The scattering length of the potential e^(−r) + 12r e^(−4r) in the s wave, bounded by its Born series

In the continuum in three dimensions, H = −∇² + g v(r) (ħ = 1, mass ½), with v(r) = e^(−r) + 12r e^(−4r). At zero energy and ℓ = 0 the radial function R approaches 1 − a/r. How tightly do N Born terms confine a at g = 6 and g = −0.65, and what changes with v multiplied by e^(−r)?

Bounds are rounded outwards (lower ones down, upper ones up), as is the limit on the eigenvalues x, but coefficients in formulas go to the nearest. Percentages, except shares of μ, come from the printed numbers.

Expand r R = Σ(−g)ⁿfₙ from the free solution f₀ = r. Later orders are bounded and solve −fₙ₊₁″ = v fₙ with fₙ₊₁(0) = 0. Then a = m₀g − m₁g² + m₂g³ − …, with mₙ = fₙ₊₁(∞).

v f₀ = r e^(−r) + 12r²e^(−4r)
f₁ = 73/32 − (2 + r)e^(−r) − (9/32 + 3r/4 + 3r²/4)e^(−4r)
m₀ = 73/32 = 2.28125
v f₁ = 73e^(−r)/32 − (2 + r)e^(−2r) + 219r e^(−4r)/8 − (9/32 + 99r/4 + 51r²/4)e^(−5r) − (27r/8 + 9r² + 9r³)e^(−8r)
f₂ = 4669721/2560000 − 73e^(−r)/32 + (3/4 + r/4)e^(−2r) − (219/256 + 219r/128)e^(−4r) + (10593/20000 + 699r/500 + 51r²/100)e^(−5r) + (135/4096 + 333r/2048 + 63r²/256 + 9r³/64)e^(−8r)
m₁ = 4669721/2560000 ≈ 1.824110
m₂ ≈ 1.634938, m₃ ≈ 1.493459, m₄ ≈ 1.369352, m₅ ≈ 1.256542, m₆ ≈ 1.153219

These are moments of a positive measure μ on the eigenvalues x of the Birman–Schwinger kernel K = √v (−∇²)⁻¹ √v, and a = ∫ g dμ/(1 + gx). Here Tr K = 11/8 = 1.375 and Tr K² = 114061/128000 ≈ 0.89110, which exceeds each x², so 0 < x < 1/1.05. For g > −1.05, Jensen's inequality for dμ shows that (73g/32)/(1 + 0.799610g) is below a for repulsion and above it for attraction. For x dμ it gives a ≤ 73g/32 − 1.82411g²/(1 + 0.896294g). For (1 − 1.05x)dμ, whose mean is (m₁ − 1.05m₂)/(m₀ − 1.05m₁) ≈ 0.293563, it gives a ≥ 0.528992g/(1 + 0.293563g) + 1.75226g/(1 + 20g/21). With m₀m₂ − m₁² ≈ 0.40233, m₀m₃ − m₁m₂ ≈ 0.42465 and m₁m₃ − m₂² ≈ 0.051211, the two-point Gauss rule sharpens the first formula to (73g/32 + 0.583708g²)/(1 + 1.05548g + 0.127289g²). Decimals are shown rounded, while these formulas, the Born sums and the bounds use unrounded ones. The tables use such rules for N moments, fixing nodes at the ends of the range as needed (Radau, Lobatto), and gaps are relative to a as found by direct integration.

At g = 6 the series diverges, its radius being below m₀/m₁ ≈ 1.251:
N | Born sum | lower | upper | gap
1 | 13.69 | 2.03 | 13.7 | 395%
2 | −51.98 | 2.36 | 3.91 | 52%
3 | 301.2 | 2.71 | 3.40 | 23%
4 | −1634 | 2.912 | 3.22 | 10%
5 | 9014 | 2.922 | 2.968 | 1.6%
6 | −49610 | 2.9547 | 2.9652 | 0.36%
7 | 273200 | 2.95499 | 2.95600 | 0.034%
Direct integration (uncertified) gives 2.95584, so the upper bound has 86% of the slack at N = 4.

At g = −0.65 the sector has no bound state, since 0.65 < 1.05:
N | Born sum | lower | upper | gap
1 | −1.483 | −3.90 | −1.48 | 72%
2 | −2.253 | −3.51 | −3.08 | 13%
3 | −2.702 | −3.415 | −3.329 | 2.6%
4 | −2.969 | −3.383 | −3.3618 | 0.63%
5 | −3.128 | −3.3643 | −3.362830 | 0.044%
6 | −3.223 | −3.362931 | −3.36287042 | 0.0018%
Direct integration (uncertified) gives −3.36287105, so the four-term sum misses by 12% and the Gauss rule by 0.032%.

With v multiplied by e^(−r):
v f₀ = r e^(−2r) + 12r²e^(−5r)
f₁ = 913/2500 − (1/4 + r/4)e^(−2r) − (72/625 + 48r/125 + 12r²/25)e^(−5r)
m₀ = 913/2500 = 0.3652
m₁ ≈ 0.1002897, m₂ ≈ 0.03048417, m₃ ≈ 0.009395661
Now Tr K = 221/500 = 0.442 and Tr K² ≈ 0.099566, so 0 < x < 1/3.1. For g > −3.1, 0.0811048g/(1 + 0.106604g) + 0.284095g/(1 + 10g/31) ≤ a ≤ 913g/2500 − 0.100290g²/(1 + 0.303961g). At g = 6 that is 0.877 ≤ a ≤ 0.913, around the integrated 0.89655, a gap of 4.0% instead of 23%. The Gauss rule (913g/2500 + 0.0268066g²)/(1 + 0.348018g + 0.0120988g²) gives a ≥ 0.89572. Numerically, the largest x is 1/3.235 instead of 1/1.090, and its share of μ 87% instead of 85%.